Kambe's coupling scheme for a Heisenberg magnet on a square pyramid

Site i has spin sᵢ and spin vector Sᵢ (ħ = 1). Find the lowest eigenvalue E₀, and the fields h at which the magnetization jumps when −hΣᵢ Sᵢᶻ is added, for
  (a) H = S₁·S₃ + S₁·S₄ + S₁·S₅ + S₂·S₃ + S₂·S₄ + S₂·S₅ + S₃·S₄ + S₃·S₅, with all spins 3/2
  (b) H = −S₁·S₃ + S₁·S₄ + S₁·S₅ − S₂·S₃ + S₂·S₄ + S₂·S₅ + S₃·S₄ + S₃·S₅, with all spins 1/2
  (c) H = 5S₁·S₃ + S₁·S₄ + S₁·S₅ + 5S₂·S₃ + S₂·S₄ + S₂·S₅ + S₃·S₄ + S₃·S₅, with all spins 3/2
  (d) H = S₁·S₃ + 3S₁·S₄ + 3S₁·S₅ + S₂·S₃ + 3S₂·S₄ + 3S₂·S₅ + 3S₃·S₄ + 3S₃·S₅, with all spins 1/2

(a) Let A = S₁ + S₂, B = A + S₃, C = S₄ + S₅, S = B + C. Then
  H = A·S₃ + B·C = −(1/2)A² − (1/2)C² + (1/2)S² − 15/8.
These squares commute, a group of spin p has the square p(p + 1), and only the triangle rule ties their spins. For each spin of each group, keep the least sum of the terms within it, with the spins of its two parts that reach it:
  For A, spin 0 gives 0; 1 gives −1; 2 gives −3; 3 gives −6
  For B, spin 1/2 from (2, 3/2) gives −3; 3/2 from (3, 3/2) gives −6; 5/2 from (3, 3/2) gives −6; 7/2 from (3, 3/2) gives −6; 9/2 from (3, 3/2) gives −6
  For C, spin 0 gives 0; 1 gives −1; 2 gives −3; 3 gives −6
  For S, spin 1/2 from (5/2, 3) gives −6 − 6 + 3/8 = −93/8; 3/2 from (3/2, 3) gives −6 − 6 + 15/8 = −81/8; 5/2 from (3/2, 3) gives −6 − 6 + 35/8 = −61/8; 7/2 from (3/2, 3) gives −6 − 6 + 63/8 = −33/8; 9/2 from (3/2, 3) gives −6 − 6 + 99/8 = 3/8; 11/2 from (5/2, 3) gives −6 − 6 + 143/8 = 47/8; 13/2 from (7/2, 3) gives −6 − 6 + 195/8 = 99/8; 15/2 from (9/2, 3) gives −6 − 6 + 255/8 = 159/8

So E₀ = −93/8 − 15/8 = −27/2, at total spin 1/2. Every square is at its own optimum. The slopes of the lower convex hull of the last line are the fields: the magnetization jumps to 3/2 at h = 3/2, to 5/2 at h = 5/2, to 7/2 at h = 7/2, to 9/2 at h = 9/2, to 11/2 at h = 11/2, to 13/2 at h = 13/2 and to 15/2 at h = 15/2.

(b) With the same groups,
  H = −A·S₃ + B·C = (1/2)A² − B² − (1/2)C² + (1/2)S² + 3/8.
The least partial sums are
  For A, spin 0 gives 0; 1 gives 1
  For B, spin 1/2 from (0, 1/2) gives −3/4; 3/2 from (1, 1/2) gives 1 − 15/4 = −11/4
  For C, spin 0 gives 0; 1 gives −1
  For S, spin 1/2 from (3/2, 1) gives −11/4 − 1 + 3/8 = −27/8; 3/2 from (3/2, 1) gives −11/4 − 1 + 15/8 = −15/8; 5/2 from (3/2, 1) gives −11/4 − 1 + 35/8 = 5/8

So E₀ = −27/8 + 3/8 = −3, at total spin 1/2. Minimizing each square separately would give −4, 33% too low. The magnetization jumps to 3/2 at h = 3/2 and to 5/2 at h = 5/2.

(c) With the same groups,
  H = 5A·S₃ + B·C = −(5/2)A² + 2B² − (1/2)C² + (1/2)S² − 75/8.
The least partial sums are
  For A, spin 0 gives 0; 1 gives −5; 2 gives −15; 3 gives −30
  For B, spin 1/2 from (2, 3/2) gives −15 + 3/2 = −27/2; 3/2 from (3, 3/2) gives −30 + 15/2 = −45/2; 5/2 from (3, 3/2) gives −30 + 35/2 = −25/2; 7/2 from (3, 3/2) gives −30 + 63/2 = 3/2; 9/2 from (3, 3/2) gives −30 + 99/2 = 39/2
  For C, spin 0 gives 0; 1 gives −1; 2 gives −3; 3 gives −6
  For S, spin 1/2 from (3/2, 2) gives −45/2 − 3 + 3/8 = −201/8; 3/2 from (3/2, 3) gives −45/2 − 6 + 15/8 = −213/8; 5/2 from (3/2, 3) gives −45/2 − 6 + 35/8 = −193/8; 7/2 from (3/2, 3) gives −45/2 − 6 + 63/8 = −165/8; 9/2 from (3/2, 3) gives −45/2 − 6 + 99/8 = −129/8; 11/2 from (5/2, 3) gives −25/2 − 6 + 143/8 = −5/8; 13/2 from (7/2, 3) gives 3/2 − 6 + 195/8 = 159/8; 15/2 from (9/2, 3) gives 39/2 − 6 + 255/8 = 363/8

So E₀ = −213/8 − 75/8 = −36, at total spin 3/2. Minimizing each square separately would give −87/2, 21% too low. The magnetization jumps to 5/2 at h = 5/2, to 7/2 at h = 7/2, to 9/2 at h = 9/2, to 11/2 at h = 31/2, to 13/2 at h = 41/2 and to 15/2 at h = 51/2.

(d) With the same groups,
  H = A·S₃ + 3B·C = −(1/2)A² − B² − (3/2)C² + (3/2)S² − 3/8.
The least partial sums are
  For A, spin 0 gives 0; 1 gives −1
  For B, spin 1/2 from (1, 1/2) gives −1 − 3/4 = −7/4; 3/2 from (1, 1/2) gives −1 − 15/4 = −19/4
  For C, spin 0 gives 0; 1 gives −3
  For S, spin 1/2 from (3/2, 1) gives −19/4 − 3 + 9/8 = −53/8; 3/2 from (3/2, 1) gives −19/4 − 3 + 45/8 = −17/8; 5/2 from (3/2, 1) gives −19/4 − 3 + 105/8 = 43/8

So E₀ = −53/8 − 3/8 = −7, at total spin 1/2. Every square is at its own optimum. The magnetization jumps to 3/2 at h = 9/2 and to 5/2 at h = 15/2.